A two-dimensional donor in a disc with a magnetic field, a flux line and a Neumann wall: Temple and Lehmann bounds

In effective atomic units, H = ½(−i∇ + A)² − 1/r acts in the 2D continuum region r < 6, with ∂ψ/∂r = 0 at r = 6. The vector potential A_φ = 0.05r + 0.25/r describes a uniform field B = 0.1 and a line of 0.25 flux quanta at the centre. States go as e^(imφ). The wave function is regular at r = 0. Enclose E, the second level with m = −1. Levels are counted within that sector.

Bounds, including intermediate ones, are rounded outwards (lower ones down, upper ones up). Gaps and percentages come from the printed numbers.

If E < ρ ≤ E₃, the third level, then (H − E)(H − ρ) ≥ 0. That gives Temple's E ≥ ⟨H⟩ − variance/(ρ − ⟨H⟩) whenever ⟨H⟩ < ρ. Here ½(m/r + A_φ)² = (9/32)/r² − 0.0375 + 0.00125r², so the kinetic energy has angular momentum 3/4. A polynomial with two nodes whose local energy Hψ/ψ is proved to exceed 0.378 shows that E₃ does too. Rounding down, take ρ = 0.37.

Put r = 6x and write the radial function as r^(3/4) f(x). On 0 < x < 1,
  Hf = [−50x f″ − 125f′ − (600 + 135x − 162x³)f]/(3600x).
The measure is x^(5/2) dx, and f needs f′(1) = −(3/4)f(1). The first three basis functions are
  f₁ = 7 − 3x,  Hf₁ = −(17/16)/x + 19/80 + (9/80)x + (63/200)x² − (27/200)x³
  f₂ = 11x − 7x²,  Hf₂ = −(55/144)/x − 83/72 + (181/240)x + (21/80)x² + (99/200)x³ − (63/200)x⁴
  f₃ = 15x² − 11x³,  Hf₃ = −35/24 − (7/16)x + (61/48)x² + (33/80)x³ + (27/40)x⁴ − (99/200)x⁵
i, j | ⟨fᵢ, fⱼ⟩ | ⟨fᵢ, Hfⱼ⟩ | ⟨Hfᵢ, Hfⱼ⟩
1, 1 | 208/33 | −2206969/1501500 | ≈0.445462440
1, 2 | 6992/1287 | −29408581/25525500 | ≈0.327590037
2, 2 | 944/195 | ≈−0.918794779 | ≈0.248162598
1, 3 | 3376/715 | −12967289/13856700 | ≈0.254658038
2, 3 | 14288/3315 | −18700889/24942060 | ≈0.200210065
3, 3 | 1264/323 | −2035503/3364900 | ≈0.170440460

The 2×2 secular equation ε² + 0.389032ε + 0.0231385 ≈ 0 has roots −0.31575 and −0.073280 (rounded up), so E ≤ −0.073280. Lehmann's vector, which maximizes the Temple bound, is near
  f = 5f₁ − 7f₂ = 35 − 92x + 49x²,
  Hf = −(95/36)/x + 1333/144 − (283/60)x − (21/80)x² − (207/50)x³ + (441/200)x⁴,
with ⟨H⟩ ≈ −0.07717 and variance 0.01925. Subtracting 0.01925/0.4472 ≈ 0.04305 gives E ≥ −0.1203.
The 3×3 secular equation ε³ + 0.0435054ε² − 0.150549ε − 0.0155644 ≈ 0 has roots −0.34773, −0.10845 and 0.41269 (rounded up), so E ≤ −0.10845. Lehmann's vector is near
  f = 3f₁ − 5f₂ + f₃ = 21 − 64x + 50x² − 11x³,
  Hf = −(23/18)/x + 3613/720 − (929/240)x + (271/300)x² − (987/400)x³ + (9/4)x⁴ − (99/200)x⁵,
with ⟨H⟩ ≈ −0.09121 and variance 0.01260. Subtracting 0.01260/0.4612 ≈ 0.02732 gives E ≥ −0.1186.

More polynomials close the gap, which is given relative to Δ = E₃ − E ≈ 0.491:
functions | Ritz upper | Temple with Ritz's vector | Lehmann lower | gap/Δ | seconds
2 | −0.073 | −0.131 | −0.120 | 0.096 | 0.003
3 | −0.1084 | −0.1224 | −0.1183 | 0.020 | 0.004
4 | −0.11188 | −0.11313 | −0.11229 | 8.4e-4 | 0.005
5 | −0.112029 | −0.112077 | −0.112054 | 5.1e-5 | 0.006
7 | −0.112032209 | −0.112032246 | −0.112032231 | 4.5e-8 | 0.01

At ρ = 0.37, raising the lower bound from −0.1183 to −0.112032231 closes 63% of the 3-function gap.

Local-energy bounds on the lowest level at five values of m:
m | lower | upper
1 | −0.11065 | −0.11064
0 | −0.87488 | −0.87487
−1 | −0.35611 | −0.35610
−2 | −0.18703 | −0.18702
−3 | −0.10549 | −0.10548
So E lies above the lowest levels of m = 0, −1 and −2, and below every level of m = 1 and −3.